Casimir inequalities for a spin-½ Heisenberg strip with three sites, two triangles and one pentagon per cell

Each cell n ∈ ℤ has spins aₙ, bₙ and cₙ of length ½ (ħ = 1), and

H = Σₙ [2 (aₙ·bₙ + aₙ·cₙ + cₙ·bₙ₊₁ + bₙ·aₙ₊₁) + 3 (bₙ·cₙ₊₁ + cₙ·aₙ₊₂)].

Bound the ground-state energy per cell, e, in exact rationals by adding angular momenta.

Bounds and percentage ranges are rounded outwards (lower ends down, upper ends up), but a fraction's decimal after ≈ is rounded to the nearest. The gap and percentages come from the printed bounds.

Averaged over n, let x = ⟨aₙ·bₙ⟩, y = ⟨aₙ·cₙ + cₙ·bₙ₊₁⟩/2, z = ⟨bₙ·aₙ₊₁⟩ and u = ⟨bₙ·cₙ₊₁ + cₙ·aₙ₊₂⟩/2, so that e = 2x + 4y + 2z + 6u. A block here is two groups of spins, with one coupling inside each and one between them. The pairs in a group of total length A add up to [A(A + 1) − Σs(s + 1)]/2, and groups of lengths A ≥ B have a scalar product in [−B(A + 1), AB]. A block's lowest level, averaged over its images under the lattice's symmetries, is a linear inequality on the means, and a linear program combines these.

Single bonds give x ≥ −3/4, y ≥ −3/4, z ≥ −3/4 and u ≥ −3/4, so e ≥ −3/2 − 3 − 3/2 − 9/2 = −21/2 = −10.5.

Blocks of three spins:
- a₁·(b₁ + c₁) ≥ −½×(1 + 1), so x + y ≥ −1 (the last optimum had −3/2).
- (b₁ + a₂ + c₂)² ≥ 3/4 (spin ½ or more) puts its three pairs' sum at or above (3/4 − 3×3/4)/2, so y + z + u ≥ −3/4 (was −9/4).
- c₂·(b₁ + a₄) ≥ −½×(1 + 1), so u ≥ −1/2 (was −3/4).
Then e = 2(x + y) + 2(y + z + u) + 4u ≥ −2 − 3/2 − 2 = −11/2 = −5.5. An optimal point is x = −1/2, y = −1/2, z = 1/4, u = −1/2.

Blocks of four spins:
- b₂·(c₁ + a₂ + c₃) ≥ −½×(3/2 + 1), so x + y + u ≥ −5/4 (was −3/2).
Then e = 2(x + y + u) + 2(y + z + u) + 2u ≥ −5/2 − 3/2 − 1 = −5. An optimal point is x = −1/2, y = −1/4, z = 0, u = −1/2. Such blocks of five or six gain nothing in x, y, z and u alone.

Bring in the uncoupled p = ⟨aₙ·aₙ₊₂ + bₙ·bₙ₊₂⟩/2 and q = ⟨bₙ·aₙ₊₃⟩, which must cancel in the end:
- b₁·(a₁ + c₂) ≥ −½×(1 + 1), so x + u ≥ −1.
- With b₁ + a₂ + a₄ of length ½ or 3/2, 3 c₂·(b₁ + a₂ + a₄) + b₁·a₂ + b₁·a₄ + a₂·a₄ is at least −9/4 − 3/4 = −3 or −15/4 + 3/4 = −3, so 3y + z + 6u + p + q ≥ −3.
- With b₁ + a₂ of length 0 or 1, −2 a₄·(b₁ + a₂) + b₁·a₂ is at least 0 − 3/4 = −3/4 or −1 + 1/4 = −3/4, so z − 2p − 2q ≥ −3/4.
Then e = (4/3)(x + y + u) + (2/3)(x + u) + (4/3)(y + z + u) + (4/9)(3y + z + 6u + p + q) + (2/9)(z − 2p − 2q) ≥ −5/3 − 2/3 − 1 − 4/3 − 1/6 = −29/6 ≈ −4.8333. An optimal point is x = −7/12, y = −1/4, z = −1/12, u = −5/12, p = 1/12, q = 1/4.

Bring in the uncoupled r = ⟨aₙ·aₙ₊₁ + bₙ·bₙ₊₁⟩/2 and t = ⟨aₙ·bₙ₊₁⟩, which must cancel in the end:
- With b₂ + a₃ of length 0 or 1, (b₂ + a₃)·(c₁ + a₂ + b₃ + c₃) + 3 b₂·a₃ is at least 0 − 9/4 = −9/4 or −3 + 3/4 = −9/4, so 2x + 2y + 3z + 2u + 2r ≥ −9/4.
- With a₁ + b₁ of length 0 or 1, −2 a₂·(a₁ + b₁) + a₁·b₁ is at least 0 − 3/4 = −3/4 or −1 + 1/4 = −3/4, so x − 2z − 2r ≥ −3/4.
- With a₁ + b₁ of length 0 or 1, −2 b₂·(a₁ + b₁) + a₁·b₁ is at least 0 − 3/4 = −3/4 or −1 + 1/4 = −3/4, so x − 2r − 2t ≥ −3/4.
- With b₁ + a₂ + b₃ + a₄ of length 0, 1 or 2, 4 c₂·(b₁ + a₂ + b₃ + a₄) + b₁·a₂ + b₁·b₃ + b₁·a₄ + a₂·b₃ + a₂·a₄ + b₃·a₄ is at least 0 − 3/2 = −3/2, −4 − 1/2 = −9/2 or −6 + 3/2 = −9/2, so 8y + 2z + 8u + 2p + q + t ≥ −9/2.
- (b₁ + c₂ + a₄)² ≥ 3/4 (spin ½ or more) puts its three pairs' sum at or above (3/4 − 3×3/4)/2, so 2u + q ≥ −3/4.
Then e = (2/7)(2x + 2y + 3z + 2u + 2r) + (1/14)(x − 2z − 2r) + (8/7)(x + u) + (3/14)(x − 2r − 2t) + (3/7)(8y + 2z + 8u + 2p + q + t) + (3/7)(z − 2p − 2q) + (3/7)(2u + q) ≥ −9/14 − 3/56 − 8/7 − 9/56 − 27/14 − 9/28 − 9/28 = −32/7 ≈ −4.5714. An optimal point is x = −4/7, y = −71/504, z = −37/252, u = −3/7, p = 7/36, q = 3/28, r = 17/72, t = −37/252.

All two-group blocks of up to six among nine consecutive spins (ordered a₁, b₁, c₁, a₂, …), with 16 unknowns, give e ≥ −335/74 ≈ −4.5270 from 11 inequalities, a separate certificate that is not printed. The uncoupled p, q, r and t were picked with hindsight, by trying subsets of the means in this program's certificate.

From above, take products of blocks in which two groups at full length are coupled to their least total spin. The projection theorem gives the moments, and a bond between blocks has their product. Periods of 1, 2 and 3 cells were searched.
- Single spins, repeated every two cells: point a₁, b₂, c₂ up and b₁, c₁, a₂ down. Then x = −1/4, y = −1/4, z = 1/4 and u = −1/4, so e ≤ −5/2 = −2.5.
- Pairs, repeated every two cells: couple b₁ with c₂ to a singlet, so that ⟨b₁·c₂⟩ = −3/4; likewise c₁ with a₃; likewise a₂ with b₂. Then x = (0 − 3/4)/2 = −3/8, y = 0, z = 0 and u = (−2×3/4 + 2×0)/4 = −3/8, so e ≤ −3.
- Up to four spins, repeated every two cells: couple b₁ + a₄ (spin 1) with c₂ to total spin ½, pointing down, so that, for example, ⟨b₁·c₂⟩ = −1/2, ⟨bᶻ₁⟩ = −1/3 and ⟨cᶻ₂⟩ = 1/6; likewise b₂ + a₅ with c₃, pointing up. Then x = −1/9, y = −1/18, z = 1/9 and u = −1/2, so e ≤ −29/9 ≈ −3.2222.

Numerically, weighted clusters of 13 spins certify e ≥ −4.120 (2 s for the best cluster tried), and a matrix-product state of bond dimension 32 certifies e ≤ −3.885 (1 s). The gap between the rational bounds −335/74 (from all two-group blocks) and −29/9 is 1.305, about 34% of |e| ≈ 3.885. By the numerical bounds, the rational lower bound's own error is 31 to 50% of that gap.

The matrix-product state has x = −0.4214, y = −0.2432, z = 0.1536, u = −0.3962, p = 0.1528, q = 0.1726, r = −0.1175 and t = 0.1204 (uncertified). Its excess over −32/7, which includes its own error, is the sum of each inequality's slack times its multiplier:

inequality | slack | multiplier | product
2x + 2y + 3z + 2u + 2r ≥ −9/4 | 0.3542 | 2/7 | 0.1012
x − 2z − 2r ≥ −3/4 | 0.2564 | 1/14 | 0.0183
x + u ≥ −1 | 0.1824 | 8/7 | 0.2085
x − 2r − 2t ≥ −3/4 | 0.3228 | 3/14 | 0.0692
8y + 2z + 8u + 2p + q + t ≥ −9/2 | 0.2906 | 3/7 | 0.1245
z − 2p − 2q ≥ −3/4 | 0.2528 | 3/7 | 0.1083
2u + q ≥ −3/4 | 0.1302 | 3/7 | 0.0558

These products, from the rounded means, add up to 0.6858.

With coupling J on the u bonds, e = 2x + 4y + 2z + 2Ju. Keep to coupled pairs. Other blocks then matter too:
- c₁·(a₁ + b₂) ≥ −½×(1 + 1), so y ≥ −1/2.
- a₂·(b₁ + b₂ + c₂) ≥ −½×(3/2 + 1), so x + y + z ≥ −5/4.

J | optimal x, y, z, u | e ≥
0 to 1 | −1/2, −1/2, −1/4, 0 | −7/2
1 to 2 | −3/4, −1/4, −1/4, −1/4 | −3 − (1/2)J
2 to 8 | −1/2, −1/4, 0, −1/2 | −2 − J